Lowest level of a polyomino of 18 squares with repulsive walls

· · A B C ·
· · D E F ·
· G H I J K
· L M N · ·
O P Q R · ·

In the union of these 18 unit squares, a particle has the energy ∫|∇ψ|² + ∮αψ², so that ∂ψ/∂n + αψ = 0 on the boundary. Here α = 3 on every wall. Bound the lowest eigenvalue λ, in the continuum. How does λ respond to a change of one wall?

Bounds are rounded outwards (lower ones down, upper ones up). Gaps come from the printed bounds.

A constant ψ gives λ ≤ (3×22)/18 = 11/3. Along a straight run of squares, the energy per unit probability is at least the lowest level of an interval with the same length and end coefficients.

direction | runs | length | α at the ends | level ≥
along x | ABC, DEF, LMN | 3 | 3, 3 | 0.741
along x | GHIJK | 5 | 3, 3 | 0.308
along x | OPQR | 4 | 3, 3 | 0.455
along y | ADHMQ, BEINR | 5 | 3, 3 | 0.308
along y | CFJ, GLP | 3 | 3, 3 | 0.741
along y | K, O | 1 | 3, 3 | 3.906

No square's two runs are cheaper than H's, so slicing gives λ ≥ 0.616.

From above, try a piecewise bilinear ψ with these corner values:

 ·  ·  1  4  4  1  ·
 ·  ·  4 14 13  4  ·
 ·  1  8 20 17  4  0
 ·  5 17 20  8  2  0
 0  4 13 14  4  ·  ·
 0  2  4  4  1  ·  ·

Summed over A to R, ∫|∇ψ|² = (556 + 544 + 468 + 880 + 178 + 766 + 820 + 540 + 540 + 772 + 64 + 708 + 178 + 880 + 64 + 412 + 544 + 556)/6 = 4735/3 and ∫ψ² = (1456 + 3028 + 1314 + 5200 + 9304 + 3628 + 2566 + 9756 + 9756 + 2536 + 112 + 3774 + 9304 + 5200 + 112 + 1384 + 3028 + 1456)/36 = 36457/18. The integral of ψ² is 811/3 where α = 3. So λ ≤ 43008/36457 ≤ 1.180.

Hersch's method gives each shared edge its own number p, and adds p∫ψ² over that edge to the energy on one side and −p∫ψ² on the other, which changes nothing in total. Each square then separates into intervals with these Robin coefficients at their ends (α at walls), and λ is at least the lowest square's level. The table gives each interval's two coefficients and its ground state, with rounded constants and coordinates measured within the square, and adds up the exact levels, each rounded down.

square | x ends: ground state | y ends: ground state | level ≥
A | (3, −0.36): sin(0.899x + 0.29) | (−0.63, 3): sin(0.516(1−y) + 0.17) | 0.807 + 0.266 = 1.073
B | (0.36, 0.44): cos(0.865x − 0.39) | (−0.61, 3): sin(0.556(1−y) + 0.18) | 0.748 + 0.308 = 1.056
C | (−0.44, 3): sin(0.809(1−x) + 0.26) | (−0.56, 3): sin(0.643(1−y) + 0.21) | 0.655 + 0.413 = 1.068
D | (3, −0.22): sin(1.03x + 0.33) | (−0.39, 0.63): sinh(0.0726(1−y) + 0.12) | 1.060 − 0.006 = 1.054
E | (0.22, 0.46): cos(0.795x − 0.27) | (−0.06, 0.61): cos(0.657y + 0.091) | 0.631 + 0.431 = 1.062
F | (−0.46, 3): sin(0.785(1−x) + 0.26) | (−0.02, 0.56): cos(0.668y + 0.030) | 0.615 + 0.446 = 1.061
G | (3, −0.85): sinh(0.484x + 0.16) | (−0.07, 3): sin(1.15(1−y) + 0.36) | −0.235 + 1.311 = 1.076
H | (0.85, 0): cos(0.810(1−x)) | (0.05, 0.39): cos(0.632y − 0.079) | 0.655 + 0.399 = 1.054
I | (0, 0.82): cos(0.799x) | (0.4, 0.06): cos(0.647y − 0.55) | 0.637 + 0.418 = 1.055
J | (−0.82, 1.72): sinh(0.628(1−x) + 0.38) | (3, 0.02): sin(1.21y + 0.38) | −0.395 + 1.452 = 1.057
K | (−1.72, 3): sinh(1.69(1−x) + 0.64) | (3, 3): sin(1.98y + 0.58) | −2.848 + 3.906 = 1.058
L | (3, −0.47): sin(0.772x + 0.25) | (0.45, 0.07): cos(0.684y − 0.58) | 0.596 + 0.467 = 1.063
M | (0.47, 0.21): cos(0.793x − 0.53) | (0.59, −0.05): cos(0.656y − 0.73) | 0.629 + 0.430 = 1.059
N | (−0.21, 3): sin(1.04(1−x) + 0.33) | (0.63, −0.4): sinh(0.143y + 0.23) | 1.077 − 0.021 = 1.056
O | (3, −1.72): sinh(1.69x + 0.64) | (3, 3): sin(1.98y + 0.58) | −2.848 + 3.906 = 1.058
P | (1.72, −0.4): sin(0.659x + 0.37) | (3, −0.45): sin(0.797y + 0.26) | 0.434 + 0.635 = 1.069
Q | (0.4, 0.36): cos(0.845x − 0.44) | (3, −0.59): sin(0.593y + 0.20) | 0.713 + 0.351 = 1.064
R | (−0.36, 3): sin(0.899(1−x) + 0.29) | (3, −0.63): sin(0.516y + 0.17) | 0.807 + 0.266 = 1.073

Hence λ ≥ 1.054, set by D and H. Subdividing tightens this. Each row below uses the optimal p on its grid for the lower bound, and Rayleigh–Ritz with piecewise biquadratic functions for the upper one. Graded parts grow as 1:3:5:… from both ends.

parts per side | numbers p | functions | lower | upper | gap/upper | time
1 | 25 | 95 | 1.060 | 1.088 | 2.6% | 6 ms
2 equal | 122 | 333 | 1.0760 | 1.0856 | 0.88% | 10 ms
4 graded | 532 | 1241 | 1.0819 | 1.0850 | 0.29% | 40 ms
8 graded | 2216 | 4785 | 1.08409 | 1.08491 | 0.076% | 0.1 s
16 graded | 9040 | 18785 | 1.08469 | 1.08490 | 0.019% | 0.6 s

With a single wall changed, the same two methods give these enclosures of λ, for seven of the twelve walls.

wall | α | lower | upper
top of ABC | 3 → 0 | 0.8494 | 0.8497
top of O | 3 → 0 | 1.077 | 1.079
left of AD | 3 → 0 | 0.8720 | 0.8728
left of O | 3 → 0 | 1.083 | 1.085
left of GL | 3 → 0 | 0.9126 | 0.9134
right of CF | 3 → 0 | 0.9314 | 0.9323
right of K | 3 → 0 | 1.083 | 1.084